One electron on the bare nuclei of C₂H₃FS (SMILES F/C=C/S)

The 7 nuclei of C₂H₃FS are fixed by this idealized Z-matrix, in bohr and degrees:
F1
C2 F1 2.55
C3 C2 2.5 F1 121
S4 C3 3.25 C2 122 F1 180
H5 C2 2.05 F1 111 C3 180
H6 C3 2.05 C2 119 F1 0
H7 S4 2.55 C3 99 C2 180
One nonrelativistic electron in ℝ³ has H = −½Δ − Σ Zᵢ/rᵢ in atomic units. We enclose the deepest levels of this ion, C₂H₃FS³⁹⁺.

Bounds are rounded outwards (lower ones down, upper ones up). Percentages come from the printed numbers.

Near a nucleus Z, the other 6 attract by Φ + U₁ + U₂ + …, where the multipole Uₗ has the angular mean square (Mₗrˡ)²/(2l+1), so M₁ is the field. Its 1s level should be near e = −Z²/2 − Φ. Distances are shown rounded, but all sums use them unrounded.
F1: Φ = 6/2.55 + 6/4.40 + 16/7.42 + 1/3.80 + 1/4.82 + 1/8.82 ≈ 6.458, so e ≈ −46.958. The fields, 0.92 from C2, 0.31 from C3, 0.29 from S4, 0.069 from H5 and 2 more, combine to M₁ = 1.59; M₂ = 0.459 and M₃ = 0.153.
S4: Φ = 9/7.42 + 6/5.04 + 6/3.25 + 1/5.60 + 1/4.61 + 1/2.55 ≈ 5.037, so e ≈ −133.037. The fields, 0.57 from C3, 0.24 from C2, 0.16 from F1, 0.15 from H7 and 2 more, combine to M₁ = 0.980; M₂ = 0.226 and M₃ = 0.072.

Cutting space into disjoint balls and their exterior, with Neumann conditions, lowers every level. For a nucleus alone in a ball of radius d, the slopes of hydrogen's regular s and p solutions at Zd give floors, in units of Z²: S (d = 1) has its first two levels above −0.501×256 and −0.126×256; F (d = 1.2) has its first two levels above −0.501×81 and −0.136×81; C (d = 0.7) has no level under −0.522×36; H (d = 0.6) has no level under −2.557. In S4's ball the others attract by at most Σ Z/(distance − 1) ≈ 9/6.42 + 6/4.04 + 6/2.25 + 1/4.60 + 1/3.61 + 1/1.55, which rounds up to 6.7. The exterior's potential is harmonic, so it is lowest on some ball's surface. For each ball, here are that attraction, the floors under its first two levels, and the floor under the potential on its surface.
ball | others | first | second | surface
F1 | 9.7 | −50.3 | −20.8 | −17.2
C2 | 13.1 | −31.9 | – | −21.7
C3 | 13.4 | −32.2 | – | −22.0
S4 | 6.7 | −135.0 | −39.0 | −22.7
H6 (the worst H) | 12.5 | −15.1 | – | −14.2
So at most 2 levels lie under ρ = −39, set by S4's second level, and the ground energy is at least −135, against −800 for the united atom. The balls tried give no ρ a full hartree above the 1s levels of C, so those aren't enclosed.

With that count, Temple's lower bound lies about σ²/(−39 − e) under the energy of a trial function with variance σ². A plain 1s has σ² ≈ M₁²/Z² + 9M₂²/2Z⁴ + 45M₃²/Z⁶. The factor 1 + Σ Uₗ(1/(lZ²) + r/((l+1)Z)), over l ≤ L, cancels those multipoles and gains about 9M₁²/4Z⁴ + 15M₂²/2Z⁶ + 525M₃²/8Z⁸.
F1: σ² ≈ 1.59²/81 + 0.459²/1458 + 0.153²/11810 ≈ 0.031, and with every remainder bounded it is at most 0.032, costing 0.032/7.96 = 0.0040. Polarizing gains 0.00087 + 3.0×10⁻⁶ + 3.6×10⁻⁸, and leaves σ² ≤ 0.00019, 8.5×10⁻⁶, 5.8×10⁻⁶ for L = 1, 2, 3.
S4: σ² ≈ 0.980²/256 + 0.226²/14564 + 0.072²/372827 ≈ 0.0038, and with every remainder bounded it is at most 0.0038, costing 0.0038/94.0 = 4.0×10⁻⁵. Polarizing gains 3.3×10⁻⁵ + 2.3×10⁻⁸ + 7.9×10⁻¹¹, and leaves σ² ≤ 3.8×10⁻⁶, 2.3×10⁻⁸, 8.0×10⁻⁹ for L = 1, 2, 3.

Lehmann's method treats the 2 functions together: if (H−λ)(H−ρ) is negative on the span of m of them, m levels lie between λ and ρ. Terms between sites are bounded by Cauchy–Schwarz. This and Ritz's upper bounds take 0.2 s of interval arithmetic. The table has each level's enclosure without polarization, its widths before rounding as L grows, and the best enclosure.
level | near | L=0 | widths at L=1, 2, 3 | best | width/Φ
1 | S4 | [−133.036723, −133.036682] | 4×10⁻⁸, 2×10⁻¹⁰, 9×10⁻¹¹ | [−133.036715796, −133.036715795] | 2×10⁻⁸%
2 | F1 | [−46.9620, −46.9579] | 2×10⁻⁵, 1×10⁻⁶, 6×10⁻⁷ | [−46.9588631, −46.9588624] | 1×10⁻⁵%

To more digits F1's e is in [−46.9579954, −46.9579953], so level 2 lies between 0.000867 and 0.000868 below it. The balls' −135 was 1.5% too low.